Counting the levels of an ion with a frozen exponential core

In the continuum in three dimensions, H = −½∇² + V(r) in atomic units, with V(r) = −2/r − 2(1/r + 1)e^(−2r). For E = −0.025, −0.04 and −0.1, limit the number N(ℓ) of levels below E with angular momentum ℓ, and the total Σ(2ℓ + 1)N(ℓ).

Limits and their constants are rounded outwards to the digits shown (lower ones down, upper ones up), before being turned into whole counts; bounds on q may have an extra margin. The tables' limits and the percentages come from the printed numbers.

In t = ln r, N(ℓ) counts the levels of −d²/dt² − q below −λ², where λ = ℓ + ½ and q = r²(E − V)/0.5. At E = −0.025, q = 4r − 0.05r² + (4r + 4r²)e^(−2r), which peaks at r ≈ 40 and vanishes at 80.0. As q ≤ 80.01 ≤ 9.5², only ℓ ≤ 8 can count (Hardy). Each nodal interval needs its own share of ∫q₊^p dt, where q₊ = max(q, 0) (Bargmann for p = 1, otherwise Glaser–Martin–Grosse–Thirring):
∫q₊ dt ≈ 163.00, times 1/2, gives N ≤ 81.51/λ
∫q₊² dt ≈ 8551.5, times 3/16, gives N ≤ 1604/λ³
∫q₊⁴ dt ≈ 3.7450×10⁷, times 945/8192, gives N ≤ 4321000/λ⁷
∫√q₊ dt ≈ 29.460, times 2/π, gives N ≤ 18.76, as V is monotonic (Calogero–Cohn)
Solvable wells in t, with y ∝ r^b, give both limits. Morse's c + A(2y − y²) has ⌈(√A − √(λ² − c))/|b| − ½⌉ levels. A negative count means none. Interval arithmetic proves:
(a) Aimed at ℓ = 6, y = r/40 allows q ≥ −1 + 81(2y − y²), so N ≥ ⌈8.500 − √(λ² + 1)⌉.
(b) Aimed at ℓ = 0, y = r/37 allows q ≥ 74(2y − y²), so N ≥ ⌈8.102 − λ⌉.
(c) Aimed at ℓ = 6, y = r/40 allows q ≤ 1.21 + 79(2y − y²), so N ≤ ⌈8.3882 − √(λ² − 1.21)⌉ for λ² > 1.21.
(d) Aimed at ℓ = 0, y = (r/37)^(3/4) allows q ≤ 81(2y − y²), so N ≤ ⌈11.500 − 4λ/3⌉.
The table has the three integral limits that depend on λ, which are to be rounded down, and the lettered ones, which are to be rounded up. Then come the range that all the limits prove, Calogero and Cohn's included, and the true N from a validated node count.
ℓ | p=1 | p=2 | p=4 | (a) | (b) | (c) | (d) | proved | N
0 | 163.1 | 12900 | 554000000 | 7.38 | 7.60 | none | 10.84 | 8–11 | 9
1 | 54.4 | 476 | 253000 | 6.69 | 6.60 | 7.37 | 9.50 | 7–8 | 8
2 | 32.7 | 103 | 7080 | 5.80 | 5.60 | 6.15 | 8.17 | 6–7 | 7
3 | 23.3 | 37.5 | 672 | 4.85 | 4.60 | 5.07 | 6.84 | 5–6 | 5
4 | 18.2 | 17.7 | 116 | 3.89 | 3.60 | 4.03 | 5.50 | 4–5 | 4
5 | 14.9 | 9.65 | 28.4 | 2.90 | 2.60 | 2.9994 | 4.17 | 3 | 3
6 | 12.6 | 5.85 | 8.82 | 1.92 | 1.60 | 1.99 | 2.84 | 2 | 2
7 | 10.9 | 3.81 | 3.24 | 0.93 | 0.60 | 0.97 | 1.50 | 1 | 1
8 | 9.59 | 2.62 | 1.35 | −0.06 | −0.40 | −0.04 | 0.17 | 0 | 0
The total, 213, is bracketed by 8 + 21 + 30 + 35 + 36 + 33 + 26 + 15 = 204 and 11 + 24 + 35 + 42 + 45 + 33 + 26 + 15 = 231. For ℓ ≤ 8, Bargmann alone allows 1421, and all the integrals 667. Numerically, as λ rises from ½, N drops at λ ≈ 0.830, 1.673, 2.501, 3.450, 4.445, 5.444, 6.444, 7.444 and 8.444. These have Σλ ≈ 40.675 and Σλ³ ≈ 1593.3, which are 50% and 99% of their Lieb–Thirring limits, 81.51 and 1604.

At E = −0.04, q = 4r − 0.08r² + (4r + 4r²)e^(−2r), which peaks at r ≈ 25 and vanishes at 50.0. As q ≤ 50.01 ≤ 7.5², only ℓ ≤ 6 can count. The integrals are about 103.00, 3351.3, 5715500 and 23.577, so N ≤ 51.51/λ, 628.4/λ³, 659400/λ⁷ and 15.01.
(a) Aimed at ℓ = 0, y = r/25 allows q ≥ 50(2y − y²), so N ≥ ⌈6.571 − λ⌉.
(b) Aimed at ℓ = 4, y = r/25 allows q ≤ 2.01 + 48(2y − y²), so N ≤ ⌈6.429 − √(λ² − 2.01)⌉ for λ² > 2.01.
(c) Aimed at ℓ = 0, y = (r/25)^(3/4) allows q ≤ 0.01 + 50(2y − y²), so N ≤ ⌈8.929 − 4√(λ² − 0.01)/3⌉.
ℓ | p=1 | p=2 | p=4 | (a) | (b) | (c) | proved | N
0 | 103.1 | 5030 | 84500000 | 6.07 | none | 8.28 | 7–9 | 7
1 | 34.4 | 187 | 38600 | 5.07 | 5.94 | 6.94 | 6 | 6
2 | 20.7 | 40.3 | 1090 | 4.07 | 4.37 | 5.60 | 5 | 5
3 | 14.8 | 14.7 | 103 | 3.07 | 3.23 | 4.27 | 4 | 4
4 | 11.5 | 6.90 | 17.7 | 2.07 | 2.16 | 2.94 | 3 | 3
5 | 9.37 | 3.78 | 4.34 | 1.07 | 1.12 | 1.60 | 2 | 2
6 | 7.93 | 2.29 | 1.35 | 0.07 | 0.09 | 0.27 | 1 | 1
The total, 140, is bracketed by 7 + 18 + 25 + 28 + 27 + 22 + 13 = 140 and 9 + 18 + 25 + 28 + 27 + 22 + 13 = 142.

At E = −0.1, q = 4r − 0.2r² + (4r + 4r²)e^(−2r), which peaks at r ≈ 10 and vanishes at 20.0. As q ≤ 20.01 ≤ 4.5², only ℓ ≤ 3 can count. The integrals are about 43.000, 550.71, 147250 and 15.419, so N ≤ 21.51/λ, 103.3/λ³, 16990/λ⁷ and 9.82.
(a) Aimed at ℓ = 0, y = r/10 allows q ≥ 20(2y − y²), so N ≥ ⌈3.972 − λ⌉.
(b) Aimed at ℓ = 2, y = r/10 allows q ≤ 1.32 + 19(2y − y²), so N ≤ ⌈3.859 − √(λ² − 1.32)⌉ for λ² > 1.32.
(c) Aimed at ℓ = 0, y = (r/10)^(3/4) allows q ≤ 0.01 + 20(2y − y²), so N ≤ ⌈5.463 − 4√(λ² − 0.01)/3⌉.
ℓ | p=1 | p=2 | p=4 | (a) | (b) | (c) | proved | N
0 | 43.1 | 827 | 2180000 | 3.47 | none | 4.81 | 4–5 | 4
1 | 14.4 | 30.7 | 995 | 2.47 | 2.90 | 3.47 | 3 | 3
2 | 8.61 | 6.62 | 27.9 | 1.47 | 1.64 | 2.14 | 2 | 2
3 | 6.15 | 2.41 | 2.65 | 0.47 | 0.56 | 0.80 | 1 | 1
The total, 30, is bracketed by 4 + 9 + 10 + 7 = 30 and 5 + 9 + 10 + 7 = 31.

Where the rounded working above lands on a short decimal, the bound is taken one unit further out, to allow for the digits not shown.